Josephson array with an opposing second harmonic on the sodalite net: moment bootstrap

On the infinite sodalite net (the corners and edges of space-filling truncated octahedra), each site has a phase θ and an integer charge n = −i∂/∂θ. A site has 4 neighbours. With θ_ij = θ_i − θ_j,
H = ½ Σ n_i² − 0.1 Σ_⟨ij⟩ cos θ_ij + 0.05 Σ_⟨ij⟩ cos 2θ_ij.
Bound the ground-state energy per site, e.

Bounds and proved ranges are rounded outwards (lower ends down, upper ends up). Gaps come from the rounded bounds.

A first lower bound is an uncertainty relation. Let C + iS = 0.1 Σ_j exp i(θ − θ_j) around a site, so that C² + S² ≤ 0.16. For A = n − i(3/4)S, A†A ≥ 0 reads n² ≥ ¾C − (9/16)S². Bounding each cos 2θ_ij by ±1, a site's energy is at least ½n² − ½C − 0.1 ≥ (9/32)C² − (1/8)C − 0.145, so e ≥ −143/900.

Trial states give the upper bounds 0 from mean-field theory, which has n = 0; −0.00517 from a product of clusters of 4 sites.

The bootstrap works with the moments of a large periodic lattice's ground state, which stays a ground state when averaged over the space group, complex conjugation, the global phase and (θ, n) → (−θ, −n). Let 1 be a neighbour of site 0, with a prime for another such neighbour, and average over the choices. Products are Weyl-ordered. Then
e = ½⟨n²⟩ − 0.2⟨cos(θ₀ − θ₁)⟩ + 0.1⟨cos(2θ₀ − 2θ₁)⟩.
Minimizing this under constraints that the ground state obeys gives a lower bound. For any operators O, the matrix ⟨O†O′⟩ is positive (positivity), and ⟨[H, O]⟩ = 0 (stationarity). As no O can lower the energy, the matrix G(O, O′) = ½⟨O†[H, O′] + O′†[H, O]⟩ is positive too (stability). For example,
⟨[H, n₀ exp i(θ₀ − θ₁)]⟩ = −0.05 + 0.05⟨cos(θ₀ − θ₁)⟩ − 0.15⟨cos(θ₁ − θ₁′)⟩ − ⟨n₀n₁ cos(θ₀ − θ₁)⟩ + ⟨n₀² cos(θ₀ − θ₁)⟩ + 0.05⟨cos(2θ₀ − 2θ₁)⟩ − 0.05⟨cos(3θ₀ − 3θ₁)⟩ + 0.15⟨cos(θ₀ + θ₁ − 2θ₁′)⟩ + 0.15⟨cos(2θ₀ − θ₁ − θ₁′)⟩ − 0.15⟨cos(3θ₀ − θ₁ − 2θ₁′)⟩ = 0
G(n, n) = 0.2⟨cos(θ₀ − θ₁)⟩ − 0.4⟨cos(2θ₀ − 2θ₁)⟩
G(exp(iθ), exp(iθ)) = 1/2
G(n exp(iθ), n exp(iθ)) = 1/8 + (3/2)⟨n²⟩ + 0.2⟨cos(θ₀ − θ₁)⟩ − 0.4⟨cos(2θ₀ − 2θ₁)⟩
G(exp(iθ), n exp(iθ)) = 1/4 + ⟨n²⟩

The first rung is positivity for the operators 1, n₀, and n_j and exp ±iθ_0j for the 4 neighbours j of site 0. Later rungs add stationarity and stability, which grow with the moments in use, and these groups of operators (not counting any that the first rung has):
phases (30 operators): exp iθ, exp 2iθ within two steps
far (34 operators): n and exp iθ_ij on bonds with an end within one step
two-step (32 operators): exp iθ_ik for two-step paths ijk that contain site 0
doubles (44 operators): exp 2iθ_ij on bonds at site 0, and exp ±i(θ_ji + θ_jk) for paths ijk that contain site 0
kicks (26 operators): exp iθ_i times 1, n_i, n_j or exp iθ_ij on the same bonds
currents (16 operators): n_i exp ±iθ_ij there
Each dual certificate is checked in interval arithmetic. Its residual is controlled by a priori bounds from ⟨n²⟩ ≤ 0.61, which holds because e is at most the energy of n = 0.

Each row keeps the earlier constraints. Where there was a choice, the first column shows the gap that each candidate would leave, and the best was taken. Gaps to −0.00517 are relative to the best trial state's gain over the state n = 0, which is 0.00517.
gap if added | added | moments | largest matrix | e ≥ | gap | seconds (other candidates excluded)
– | first rung | 10 | 14 | −0.12427 | 2304% | 0.01
phases 2304%, far 2278%, two-step 2174%, doubles 557%, kicks 390%, currents 417%, stationarity 2304%, stability 2304% | kicks | 29 | 26 | −0.02535 | 390% | 0.02
phases 346%, far 390%, two-step 362%, doubles 390%, currents 384%, stationarity 281%, stability 350% | stationarity | 29 | 26 | −0.01969 | 281% | 0.03
phases 255%, far 281%, two-step 239%, doubles 281%, currents 281%, stability 281% | two-step | 68 | 46 | −0.01751 | 239% | 0.05
phases 233%, far 233%, doubles 239%, currents 225%, stability 239% | currents | 76 | 62 | −0.01678 | 225% | 0.07
phases 219%, far 221%, doubles 193%, stability 215% | doubles | 190 | 106 | −0.01513 | 193% | 0.3
phases 193%, far 178%, stability 164% | stability | 396 | 106 | −0.01364 | 164% | 1
phases 164%, far 158% | far | 679 | 140 | −0.01335 | 158% | 3
– | phases | 739 | 140 | −0.01335 | 158% | 2
The last rung has 45 stationarity equations. Its gap is 209% without doubles, 208% without currents, 184% without two-step, 178% without stability, 175% without stationarity, 164% without far and still 158% without kicks or without phases.

Some optimal moments of the first and last rungs follow. They are uncertified, and quantities at an optimum use their unrounded values. Extremizing a moment on the last rung, with the energy held below the best trial state's, proves a range for it. A dash marks a first-rung moment that isn't in e.
moment | first rung | last rung | proved range
⟨n²⟩ | 0.024 | 0.041 | 0.012 to 0.105
⟨cos(θ₀ − θ₁)⟩ | 0.24 | 0.16 | 0.06 to 0.28
⟨n₀n₁⟩ | – | −0.009 | −0.034 to 0.010
⟨cos(2θ₀ − 2θ₁)⟩ | −0.889 | −0.018 | −0.058 to 0.018
At the last optimum, G(exp(iθ), n exp(iθ))² ≤ G(exp(iθ), exp(iθ)) G(n exp(iθ), n exp(iθ)) reads 0.291² ≤ 0.500 × 0.226. In all, −0.01335 ≤ e ≤ −0.00517. Fitted to the last rung's moments, the operator A ≈ n₀ − 0.12i Σ_j sin θ_0j + 0.028i Σ_j sin 2θ_0j has ⟨A†A⟩ = 0.00082 before rounding, against 0.041 for its first term alone, so its square is a nearly tight constraint.

With kicks, stationarity, two-step, currents and doubles added, at other Josephson couplings:
factor | e ≥ | trial state's e | ⟨n²⟩
1/4 | −0.00084 | −0.00032 | 0.0010 to 0.0037
1/2 | −0.0035 | −0.0013 | 0.003 to 0.020
2 | −0.074 | −0.035 | 0.03 to 0.34
4 | −0.258 | −0.204 | 0.19 to 0.51